Weighted Anderson clusters for a spin-½ Heisenberg strip with five sites, one triangle and two pentagons per cell

Each cell n ∈ ℤ has spins aₙ, bₙ, cₙ, dₙ and fₙ of length ½ (ħ = 1), and

H = Σₙ [aₙ·bₙ + aₙ·dₙ + bₙ·cₙ + 0.25 (bₙ·dₙ + dₙ·bₙ₊₁) + cₙ·fₙ + fₙ·cₙ₊₁ + cₙ·aₙ₊₁].

Bound the ground-state energy per cell, e, by sharing each coupling among its copies in a finite cluster, equally and then optimally.

Gaps come from the printed, rounded bounds.

If the translates of K add up to H, then e is at least K's lowest level. All bounds are verified and rounded outwards. On the consecutive sites c₁, d₁, f₁, a₂, b₂, c₂, d₂ (written c₁…d₂), equal shares give

K = a₂·b₂ + a₂·d₂ + b₂·c₂ + (1/4) (b₂·d₂ + d₁·b₂) + c₁·f₁ + f₁·c₂ + c₁·a₂.

The sectors of K begin at −2.501 for total spin ½ (14 multiplets), −2.030 for 3/2 (14), −0.556 for 5/2 (6) and 1.625 for 7/2 (1). So e ≥ −2.501.

On b₁…d₂, equal shares give

K = a₂·b₂ + a₂·d₂ + (1/2) (b₁·c₁ + b₂·c₂) + (1/8) (b₁·d₁ + b₂·d₂) + c₁·f₁ + f₁·c₂ + c₁·a₂ + (1/4) d₁·b₂.

The sectors of K begin at −2.527 for total spin 0 (14 multiplets), −2.346 for 1 (28), −1.943 for 2 (20), −0.571 for 3 (7) and 1.625 for 4 (1). So e ≥ −2.527.

The lowest multiplet has ⟨b₁·c₁⟩ = −0.56 and ⟨b₂·c₂⟩ = −0.20; ⟨b₁·d₁⟩ = −0.11 and ⟨b₂·d₂⟩ = 0.19. To first order, moving part of a positive coupling to a copy with a higher mean raises the level. Optimizing and rounding gives

K = a₂·b₂ + a₂·d₂ + 0.3 b₁·c₁ + 0.7 b₂·c₂ − 0.2 b₁·d₁ + 0.45 b₂·d₂ + c₁·f₁ + f₁·c₂ + c₁·a₂ + 0.25 d₁·b₂.

The sectors of K begin at −2.381 for total spin 0, −2.361 for 1, −1.960 for 2, −0.551 for 3 and 1.625 for 4. So e ≥ −2.381. This cluster's −2.374 in the table below uses the shares before rounding.

Matrix-product states of bond dimension χ give e ≤ −1.739 (χ = 2), −2.045 (χ = 4), −2.085 (χ = 8), −2.094 (χ = 16) and −2.098 (χ = 32 to 48). For 12 of the 30 clusters tried, picked by their results, the table has the lower bound with equal shares, that level's total spin, and the bound with optimized shares. A gap is the distance to −2.098 as a fraction of |e| ≈ 2.098.

cluster | spins | states | equal shares | total spin | gap | optimized | gap | time
c₁…d₂ | 7 | 128 | −2.501 | ½ | 19% | −2.501 | 19% | 0.03 s
b₁…d₂ | 8 | 256 | −2.527 | 0 | 20% | −2.374 | 13% | 0.07 s
c₁…a₃ | 9 | 512 | −2.367 | ½ | 13% | −2.311 | 10% | 0.08 s
a₁…f₂ | 10 | 1024 | −2.452 | 0 | 17% | −2.293 | 9.3% | 0.2 s
b₁…a₃ | 10 | 1024 | −2.496 | 1 | 19% | −2.295 | 9.4% | 0.2 s
c₁…b₃ | 10 | 1024 | −2.582 | 0 | 23% | −2.256 | 7.5% | 0.1 s
d₁…c₃ | 10 | 1024 | −2.436 | 0 | 16% | −2.356 | 12% | 0.1 s
f₁…d₃ | 10 | 1024 | −2.305 | 0 | 9.9% | −2.246 | 7.1% | 0.2 s
c₁…c₃ | 11 | 2048 | −2.478 | ½ | 18% | −2.217 | 5.7% | 0.2 s
c₁…d₃ | 12 | 4096 | −2.343 | 0 | 12% | −2.198 | 4.8% | 0.2 s
c₁…f₃ | 13 | 8192 | −2.257 | ½ | 7.6% | −2.183 | 4.1% | 0.8 s
c₁…a₄ | 14 | 16384 | −2.267 | 1 | 8.1% | −2.172 | 3.5% | 2 s

So −2.172 ≤ e ≤ −2.098. The lower bound comes from the row c₁…a₄, by a separate certificate that is not printed. Optimized, f₁…d₃ already beats the −2.257 of 13 spins with equal shares. The cluster d₁…c₃, which cuts a₁·d₁, b₁·d₁, c₁·f₁, c₁·a₂ on the left and a₃·d₃, b₃·d₃, c₃·f₃, c₃·a₄ on the right, leaves an optimized gap of 0.258, which is 1.7 times the 0.148 of f₁…d₃, which cuts c₁·f₁, c₁·a₂, d₁·b₂ on the left and c₃·f₃, c₃·a₄, d₃·b₄ on the right. On c₁…c₃ optimizing gains 0.261. With the rest kept equal, reweighting aₙ·bₙ, bₙ·cₙ, cₙ·fₙ, fₙ·cₙ₊₁ and cₙ·aₙ₊₁ alone recovers 92% of the unrounded gain; dₙ·bₙ₊₁ alone, 2% (separate gains need not add up).

On c₁…a₄, the rounded shares below, listed from left to right, prove e ≥ −2.174. This cluster's −2.172 in the table above uses the shares before rounding. At the optimum, some state of the lowest level gives all copies of a term one mean. The means are uncertified.

term | copies' means at equal shares | new shares | common mean at the optimum | trial state
aₙ·bₙ | −0.16, −0.30 | 0.49, 0.51 | −0.317 | −0.298
aₙ·dₙ | −0.66, −0.63 | 0.61, 0.39 | −0.541 | −0.573
bₙ·cₙ | −0.45, −0.37 | 0.54, 0.46 | −0.311 | −0.335
bₙ·dₙ | 0.11, 0.20 | 0.12, 0.13 | 0.166 | 0.172
cₙ·fₙ | −0.57, −0.32, −0.34 | 0.17, 0.61, 0.22 | −0.359 | −0.357
fₙ·cₙ₊₁ | −0.31, −0.37 | 0.49, 0.51 | −0.390 | −0.349
cₙ·aₙ₊₁ | −0.16, −0.08, −0.34 | 0.33, 0.55, 0.12 | −0.217 | −0.181
dₙ·bₙ₊₁ | −0.44, −0.09 | 0, 0.25 | −0.313 | −0.193

Periodic rings have the uncertified energies per cell −2.1867 for 2 cells (below [−2.172, −2.098]) and −2.1020 for 3 (inside).

With coupling J on bₙ·dₙ and dₙ·bₙ₊₁, the cluster b₁…d₂ has these rounded best shares. The upper bounds use χ ≤ 16.

J | equal-share bound | shares of bₙ·cₙ | bₙ·dₙ | e ≥ | e ≤
0.125 | −2.463 | 0.3, 0.7 | −0.2, 0.325 | −2.347 | −2.111
0.375 | −2.600 | 0.25, 0.75 | −0.2, 0.575 | −2.439 | −2.103
0.5 | −2.680 | 0.2, 0.8 | −0.15, 0.65 | −2.515 | −2.126
0.75 | −2.857 | 0.2, 0.8 | −0.1, 0.85 | −2.704 | −2.210